Certified bond orders and spin correlations of a cube in the Hubbard model

The eight sites have one orbital each, and the 12 bonds are 1–2–3–4, 5–6–7–8, 1–4, 1–5, 2–6, 3–7, 4–8 and 5–8. The Hamiltonian is H = −t Σ hᵢⱼ + U Σ nᵢ↑nᵢ↓, where hᵢⱼ = Σσ (c†ᵢσ cⱼσ + h.c.) hops along a bond. Here t = 1 and U = 3, so energies are in units of t.

Consider the lowest state of this finite lattice model with eight electrons and total spin S = Sᶻ = 0, or the equal mixture if there are several. We bound its expectation values of four local operators X, such as h₁₂, n₁↑n₁↓ and S₁·S₂. A bond's order is ⟨hᵢⱼ⟩/2.

Bounds are rounded outwards (lower ones down, upper ones up, after a tiny safety margin that can shift even round values). Ratios and percentages come from the printed numbers.

The one-electron levels are ±3 and ±1 (three times), so eight free electrons close a shell below a gap of 2.000. A Lanczos vector of spin 0 over 4900 determinants shows that the lowest singlet has ⟨H⟩ ≤ −7.0873, against −6.1867 for the best determinant found, a correlation energy of 0.9006. So that singlet's ⟨X⟩ lies between the least and greatest values over all moments that obey its ceiling on ⟨H⟩, make ⟨A†B⟩ a positive semidefinite matrix, and have ⟨A†Z⟩ = 0 for Z = Σnᵢ − 8 and the total Sᶻ and S⁺. They are also invariant under spin rotations, particle–hole conjugation and the 48 permutations of the sites that preserve H. A and B run over 1, cᵢσ, nᵢ, nᵢ↑nᵢ↓, cᵢ↑cᵢ↓ and the spins Sᵢ and the families below, together with adjoints, spin-rotated images and i ↔ j.

level | added | moments | ⟨H⟩ ≥ | room under the ceiling | room/correlation energy | seconds for all X
1 | nᵢ↓cᵢ↑ on the 8 sites | 18 | −7.6847 | 0.5974 | 66% | 0.2
2 | Sᶻᵢcⱼ↑ + S⁻ᵢcⱼ↓ on the 12 bonds; Sᶻᵢcₖ↑ + S⁻ᵢcₖ↓ on the 12 pairs i, k two bonds apart | 42 | −7.2582 | 0.1709 | 19% | 0.5
3 | c†ⱼ↓cᵢ↑cᵢ↓ on the 12 bonds; c†ᵢσ cⱼσ′ and cᵢσ cⱼσ′ on the 12 bonds; nᵢcⱼ↑ on the 12 bonds | 94 | −7.2185 | 0.1312 | 15% | 1.4
4 | stationarity conditions, ⟨[H, A†B]⟩ = 0, true of any eigenstate, for A and B of the form cᵢ↑ or nᵢ↓cᵢ↑ | 94 | −7.2166 | 0.1293 | 14% | 1.1

Each end of each interval on ⟨X⟩ has its own verified certificate.

X | free electrons | level 1 | level 2 | level 3 | level 4 | symmetry-averaged trial state
h₁₂ | 1.000 | [0.72, 0.99] | [0.815, 0.961] | [0.825, 0.955] | [0.858, 0.928] | 0.906
n₁↑n₁↓ | 0.250 | [0.065, 0.195] | [0.112, 0.186] | [0.117, 0.182] | [0.134, 0.169] | 0.158
S₁·S₂ | −0.094 | [−0.66, 0.22] | [−0.239, −0.110] | [−0.234, −0.122] | [−0.227, −0.129] | −0.169
S₁·S₃ | 0.000 | [−0.22, 0.66] | [−0.023, 0.107] | [−0.007, 0.103] | [−0.005, 0.099] | 0.060

Level 1 proves that the interaction lowers ⟨n₁↑n₁↓⟩. Level 2 proves that the interaction lowers ⟨S₁·S₂⟩. No level proves that the spins on sites 1 and 3 are ferromagnetically correlated, as in the trial state. Stationarity narrows the intervals by 5% for S₁·S₃ up to 46% for n₁↑n₁↓.

A worse trial state raises the ceiling. At level 3 the interval for h₁₂ then grows like this:

ceiling raised by | room | interval | width/√room
0 | 0.1312 | [0.825, 0.955] | 0.36
0.1 | 0.2312 | [0.797, 0.968] | 0.36
0.4 | 0.5312 | [0.731, 0.989] | 0.35
2 | 2.1312 | [0.497, 1.001] | 0.35

From the first row to the third, the width goes as the room to the power 0.49, near the ½ expected if the least energy at fixed ⟨X⟩ is quadratic in ⟨X⟩.